6 to 35 fermions held together by a power-law potential in two dimensions

N identical fermions move in the two-dimensional continuum at zero total momentum, with H = Σpᵢ²/2m + Σv(rᵢⱼ) over all pairs and v(r) = r⁶. Units are ħ = m = 1. They have four spin states. Bound the bottom E of the spectrum when these hold 2 + 2 + 1 + 1, 5 + 5 + 4 + 2, 8 + 6 + 3 + 3 or 12 + 9 + 8 + 6 particles.

Bounds are rounded outwards (lower ones down, upper ones up), with each boson energy in the summary rounded up. Gaps come from the printed numbers.

Pairs. At zero total momentum H is the sum over pairs of ap² + v with a = 2/N (Hall–Post), so an even pair is above that operator's lowest even level, and an odd pair above its lowest odd one. Even pairs outnumber odd ones by at most Σ(column − row) over the Young diagram whose columns are the spin populations.
Stars. H is also half the sum, over each choice of a central particle, of the others moving independently around it in ap² + v with a = 1/(N − 1) (Lévy-Leblond). They must fill its levels by Pauli's rule. Let Fₙ be the sum of the lowest n states; labels such as 1p count the levels within a partial wave. A spin state with n particles then contributes [(N − n)Fₙ + nFₙ₋₁]/2.
Upper bounds come from determinants of oscillator orbitals, the lowest being exp(−r²/2s), filled in the order x, y, xx, xy, …. With Q quanta, their internal kinetic energy is (Q + (N − 1))/2s, and their potential energy is a sum of Talmi integrals Iₖ, the means of v in the densities r²ᵏ exp(−r²/2s). As v is convex in r², any tangent α + λr² lies below it, and that solvable problem bounds E from the same side (envelope theory).

N = 2 + 2 + 1 + 1. At a = 1/3 the even and odd levels are at least 1.144 and 2.763. The diagram gives 5, so at least 5 of the 15 pairs are odd, and E ≥ 10 × 1.144 + 5 × 2.763 ≥ 25.25. At a = 1/5 the lowest states are at or above 0.780 (1s) and 1.883 (1p ×2), so E ≥ 4 F₂ + 7 F₁ = 4 × 2.663 + 7 × 0.780 ≥ 16.11. The determinant has Q = 2 and ⟨H⟩ = 3.5/s + (39/4)I₀ + (9/2)I₁ + (3/4)I₂. At s = 0.162, I₀, I₁, … ≈ 0.2041, 0.8163, 2.041, so ⟨H⟩ ≈ 21.605 + 7.194 and E ≤ 28.80. The tangent at r = 0.827 has α ≈ −0.6398 and λ ≈ 1.403, so E ≥ 15α + 7√(12λ) ≥ 19.12.

N = 5 + 5 + 4 + 2. At a = 1/8 the even and odd levels are at least 0.548 and 1.324. The diagram gives −8, so at least 64 of the 120 pairs are odd, and E ≥ 56 × 0.548 + 64 × 1.324 ≥ 115.4. At a = 1/15 the lowest states are at or above 0.342 (1s), 0.826 (1p ×2) and 1.419 (1d ×2), so E ≥ 11 F₅ + 11 F₄ + 2 F₃ + 7 F₂ + F₁ = 11 × 4.832 + 11 × 3.413 + 2 × 1.994 + 7 × 1.168 + 1 × 0.342 ≥ 103.2. The determinant has Q = 17 and ⟨H⟩ = 16/s + (2723/64)I₀ + (199/4)I₁ + (135/32)I₂ + (129/8)I₃ + (471/64)I₄. At s = 0.106, I₀, I₁, … ≈ 0.05717, 0.2287, 0.5717, 1.143, 2.001, so ⟨H⟩ ≈ 150.94 + 49.38 and E ≤ 200.4. The tangent at r = 0.813 has α ≈ −0.5775 and λ ≈ 1.311, so E ≥ 120α + 32√(32λ) ≥ 137.9.

N = 8 + 6 + 3 + 3. At a = 1/10 the even and odd levels are at least 0.464 and 1.120. The diagram gives −28, so at least 109 of the 190 pairs are odd, and E ≥ 81 × 0.464 + 109 × 1.120 ≥ 159.6. At a = 1/19 the lowest states are at or above 0.286 (1s), 0.692 (1p ×2), 1.189 (1d ×2), 1.312 (2s) and 1.763 (1f ×2), so E ≥ 6 F₈ + 4 F₇ + 7 F₆ + 3 F₅ + 17 F₃ + 3 F₂ = 6 × 8.886 + 4 × 7.123 + 7 × 5.360 + 3 × 4.048 + 17 × 1.670 + 3 × 0.978 ≥ 162.7. The determinant has Q = 26 and ⟨H⟩ = 22.5/s + 57I₀ + (5455/64)I₁ − (271/16)I₂ + (2173/32)I₃ − (335/16)I₄ + (1135/64)I₅. At s = 0.0959, I₀, I₁, … ≈ 0.04233, 0.1693, 0.4233, 0.8467, 1.482, 2.371, so ⟨H⟩ ≈ 234.62 + 78.19 and E ≤ 312.9. The tangent at r = 0.811 has α ≈ −0.5691 and λ ≈ 1.298, so E ≥ 190α + 45√(40λ) ≥ 216.1.

N = 12 + 9 + 8 + 6. At a = 2/35 the even and odd levels are at least 0.3049 and 0.7361. The diagram gives −102, so on average at least 348.5 of the 595 pairs are odd, and E ≥ 246.5 × 0.3049 + 348.5 × 0.7361 ≥ 331.6. At a = 1/34 the lowest states are at or above 0.1853 (1s), 0.4473 (1p ×2), 0.7685 (1d ×2), 0.8484 (2s), 1.1399 (1f ×2), 1.2814 (2p ×2) and 1.5555 (1g ×2), so E ≥ 11.5 F₁₂ + 6 F₁₁ + 13 F₉ + 18 F₈ + 4 F₇ + 14.5 F₆ + 3 F₅ = 11.5 × 11.4189 + 6 × 9.8634 + 13 × 7.0265 + 18 × 5.7451 + 4 × 4.6052 + 14.5 × 3.4653 + 3 × 2.6169 ≥ 461.7. The determinant has Q = 67 and ⟨H⟩ ≈ 50.5/s + (5.33973×10⁵) s³. At s = 0.0749, ⟨H⟩ ≈ 674.232 + 224.370 and E ≤ 898.7. The tangent at r = 0.801 has α ≈ −0.52823 and λ ≈ 1.2350, so E ≥ 595α + 101√(70λ) ≥ 624.7.

Summary. The first bound puts every pair in the even level. The gap is between the best lower bound and the upper one, relative to the trial state's kinetic energy.
N | no Pauli rule | parity | stars | envelope | upper bound | gap
2 + 2 + 1 + 1 | 17.16 | 25.25 | 16.11 | 19.12 | 28.80 | 16% (parity)
5 + 5 + 4 + 2 | 65.7 | 115.4 | 103.2 | 137.9 | 200.4 | 41% (envelope)
8 + 6 + 3 + 3 | 88.1 | 159.6 | 162.7 | 216.1 | 312.9 | 41% (envelope)
12 + 9 + 8 + 6 | 181.4 | 331.6 | 461.7 | 624.7 | 898.7 | 41% (envelope)
Subtracting the energy of a Gaussian state of as many bosons proves that antisymmetry costs at least 25.25 − 18.08 = 7.17 for N = 6, 137.9 − 69.3 = 68.6 for N = 16, 216.1 − 92.8 = 123.3 for N = 20 and 624.7 − 191.0 = 433.7 for N = 35.